Masses 1, 4, 5 and 10 with charges 3, 3, 3 and 1 in a 3D trap, at coupling 0.2

In the 3D continuum (ħ = 1), with no exchange symmetry imposed,
H = p₁²/2 + p₂²/8 + p₃²/10 + p₄²/20 + 3r₁²/2 + 3r₂²/2 + 3r₃²/2 + r₄²/2 + 1.8/r₁₂ + 1.8/r₁₃ + 0.6/r₁₄ + 1.8/r₂₃ + 0.6/r₂₄ + 0.6/r₃₄.
Bound the lowest energy E.

Final and intermediate bounds are rounded outwards (lower ones down, upper ones up), with their coefficients rounded in the safe direction. Gaps come from the printed bounds.

1. No repulsion. Dropping the positive repulsion leaves independent oscillators, so E ≥ (3/2)(√3 + √3/2 + √15/5 + √10/10) ≥ 5.533.

2. Tangents. By convexity in r², g/r ≥ 3g/(2d) − gr²/(2d³):
d = 1.5: 1.8/r₁₂ ≥ 1.8 − 0.534r₁₂²/2
d = 1.5: 1.8/r₁₃ ≥ 1.8 − 0.534r₁₃²/2
d = 1.5: 0.6/r₁₄ ≥ 0.6 − 0.178r₁₄²/2
d = 1.3: 1.8/r₂₃ ≥ 2.0769 − 0.820r₂₃²/2
d = 1.3: 0.6/r₂₄ ≥ 0.6923 − 0.274r₂₄²/2
d = 1.3: 0.6/r₃₄ ≥ 0.6923 − 0.274r₃₄²/2
The potential is then at least 7.6615 + Σ Kᵢⱼrᵢ·rⱼ/2, with K = [1.754, 0.534, 0.534, 0.178; 0.534, 1.372, 0.82, 0.274; 0.534, 0.82, 1.372, 0.274; 0.178, 0.274, 0.274, 0.274].

3. A sum of squares. For symmetric B and the mass matrix M, Σ ‖(∇ⱼ + (Br)ⱼ)ψ‖²/(2mⱼ) ≥ 0 says that the kinetic energy plus r·BM⁻¹Br/2 is at least (3/2)Σ Bᵢᵢ/mᵢ. B = [1.3, 0.27, 0.27, 0.1; 0.27, 2.16, 0.73, 0.3; 0.27, 0.73, 2.39, 0.31; 0.1, 0.3, 0.31, 1.43] leaves
K − BM⁻¹B = [0.030195, −0.00522, 0.001565, −0.00329; −0.00522, 0.01712, −0.00534, −0.00316; 0.001565, −0.00534, 0.013845, −0.00026; −0.00329, −0.00316, −0.00026, 0.01779],
which is diagonally dominant, hence nonnegative. Dropping it, E ≥ 7.6615 + (3/2)(1.3 + 2.16/4 + 2.39/5 + 1.43/10) = 11.353.

4. A Gaussian trial state. In exp(−r·Cr/20), ⟨pᵢ²⟩ = 0.15Cᵢᵢ, and each Cartesian component has the covariance 5C⁻¹. A component of rᵢⱼ has the variance σ² = 5(C⁻¹ᵢᵢ + C⁻¹ⱼⱼ − 2C⁻¹ᵢⱼ), and ⟨1/rᵢⱼ⟩ = √(2/π)/σ. Take C = [12, 3, 4, 1; 3, 21, 7, 3; 4, 7, 22, 3; 1, 3, 3, 14], whose leading minors are 12, 243, 4590, 61330, with C⁻¹ = [5521, −496, −831, −110; −496, 3366, −914, −490; −831, −914, 3291, −450; −110, −490, −450, 4590]/61330.
Kinetic energy: 0.075(12 + 21/4 + 22/5 + 14/10) ≤ 1.7288
Trap: (15/2)(3·5521 + 3·3366 + 3·3291 + 4590)/61330 ≤ 5.0291
Repulsion: √(24532/π)·(1.8/√9879 + 1.8/√10474 + 0.6/√10331 + 1.8/√8485 + 0.6/√8936 + 0.6/√8781) ≤ 6.5297
So E ≤ 1.7288 + 5.0291 + 6.5297 ≤ 13.288.

Result: 11.353 ≤ E ≤ 13.288. The gap is 25.0% of the trial energy's rise above step 1, 7.755.

Second case. With no exchange symmetry imposed,
H = p₁²/2 + p₂²/8 + p₃²/10 + p₄²/20 + 3r₁²/2 + 3r₂²/2 + 3r₃²/2 + r₄²/2 + 4.5/r₁₂ + 4.5/r₁₃ + 1.5/r₁₄ + 4.5/r₂₃ + 1.5/r₂₄ + 1.5/r₃₄.

1. No repulsion. Dropping the positive repulsion leaves independent oscillators, so E ≥ (3/2)(√3 + √3/2 + √15/5 + √10/10) ≥ 5.53.

2. Tangents. By convexity in r², g/r ≥ 3g/(2d) − gr²/(2d³):
d = 1.8205: 4.5/r₁₂ ≥ 3.707 − 0.746r₁₂²/2
d = 1.81: 4.5/r₁₃ ≥ 3.729 − 0.759r₁₃²/2
d = 2: 1.5/r₁₄ ≥ 1.125 − 0.188r₁₄²/2
d = 1.7: 4.5/r₂₃ ≥ 3.970 − 0.916r₂₃²/2
d = 1.7: 1.5/r₂₄ ≥ 1.323 − 0.306r₂₄²/2
d = 1.74: 1.5/r₃₄ ≥ 1.293 − 0.285r₃₄²/2
The potential is then at least 15.147 + Σ Kᵢⱼrᵢ·rⱼ/2, with K = [1.307, 0.746, 0.759, 0.188; 0.746, 1.032, 0.916, 0.306; 0.759, 0.916, 1.04, 0.285; 0.188, 0.306, 0.285, 0.221].

3. A sum of squares. B = [1.09, 0.44, 0.45, 0.1; 0.44, 1.58, 0.96, 0.4; 0.45, 0.96, 1.7, 0.32; 0.1, 0.4, 0.32, 1.16] leaves
K − BM⁻¹B = [0.029, 0.0022, 0.0067, −0.0054; 0.0022, 0.01398, −0.0004, −0.00384; 0.0067, −0.0004, 0.01886, −0.00192; −0.0054, −0.00384, −0.00192, 0.01596],
which is diagonally dominant, hence nonnegative. Dropping it, E ≥ 15.147 + (3/2)(1.09 + 1.58/4 + 1.7/5 + 1.16/10) ≥ 18.05.

4. A Gaussian trial state. Take C = [10, 5, 5, 1; 5, 16, 8, 3; 5, 8, 17, 4; 1, 3, 4, 12], whose leading minors are 10, 135, 1655, 18097, with C⁻¹ = [2279, −501, −455, 87; −501, 1603, −567, −170; −455, −567, 1544, −335; 87, −170, −335, 1655]/18097.
Kinetic energy: 0.075(10 + 16/4 + 17/5 + 12/10) = 1.395
Trap: (15/2)(3·2279 + 3·1603 + 3·1544 + 1655)/18097 ≤ 7.433
Repulsion: √(7238.8/π)·(4.5/√4884 + 4.5/√4733 + 1.5/√3760 + 4.5/√4281 + 1.5/√3598 + 1.5/√3869) ≤ 13.065
So E ≤ 1.395 + 7.433 + 13.065 ≤ 21.90.

Result: 18.05 ≤ E ≤ 21.90. The gap is 23.5% of the trial energy's rise above step 1, 16.37.

Third case. With no exchange symmetry imposed,
H = p₁²/2 + p₂²/8 + p₃²/10 + p₄²/20 + 3r₁²/2 + 3r₂²/2 + 3r₃²/2 + r₄²/2 + 9/r₁₂ + 9/r₁₃ + 3/r₁₄ + 9/r₂₃ + 3/r₂₄ + 3/r₃₄.

1. No repulsion. As in the last case.

2. Tangents. By convexity in r², g/r ≥ 3g/(2d) − gr²/(2d³):
d = 2.2: 9/r₁₂ ≥ 6.136 − 0.846r₁₂²/2
d = 2.2: 9/r₁₃ ≥ 6.136 − 0.846r₁₃²/2
d = 2.4: 3/r₁₄ ≥ 1.875 − 0.218r₁₄²/2
d = 2.2: 9/r₂₃ ≥ 6.136 − 0.846r₂₃²/2
d = 2.2: 3/r₂₄ ≥ 2.045 − 0.282r₂₄²/2
d = 2.2: 3/r₃₄ ≥ 2.045 − 0.282r₃₄²/2
The potential is then at least 24.373 + Σ Kᵢⱼrᵢ·rⱼ/2, with K = [1.09, 0.846, 0.846, 0.218; 0.846, 1.026, 0.846, 0.282; 0.846, 0.846, 1.026, 0.282; 0.218, 0.282, 0.282, 0.218].

3. A sum of squares. B = [0.96, 0.56, 0.57, 0.12; 0.56, 1.52, 0.72, 0.33; 0.57, 0.72, 1.65, 0.34; 0.12, 0.33, 0.34, 1.19] leaves
K − BM⁻¹B = [0.02358, 0.00956, 0.00582, 0.00356; 0.00956, 0.02023, 0.00438, 0.00117; 0.00582, 0.00438, 0.01544, 0.00154; 0.00356, 0.00117, 0.00154, 0.011645],
which is diagonally dominant, hence nonnegative. Dropping it, E ≥ 24.373 + (3/2)(0.96 + 1.52/4 + 1.65/5 + 1.19/10) ≥ 27.05.

4. A Gaussian trial state. Take C = [10, 6, 6, 0; 6, 13, 8, 4; 6, 8, 14, 4; 0, 4, 4, 14], whose leading minors are 10, 94, 784, 9216, with C⁻¹ = [1476, −504, −420, 264; −504, 1296, −456, −240; −420, −456, 1156, −200; 264, −240, −200, 784]/9216.
Kinetic energy: 0.075(10 + 13/4 + 14/5 + 14/10) ≤ 1.309
Trap: (15/2)(3·1476 + 3·1296 + 3·1156 + 784)/9216 ≤ 10.228
Repulsion: √(3686.4/π)·(9/√3780 + 9/√3472 + 3/√1732 + 9/√3364 + 3/√2560 + 3/√2340) ≤ 22.187
So E ≤ 1.309 + 10.228 + 22.187 ≤ 33.73.

Result: 27.05 ≤ E ≤ 33.73. The gap is 23.7% of the trial energy's rise above step 1, 28.2.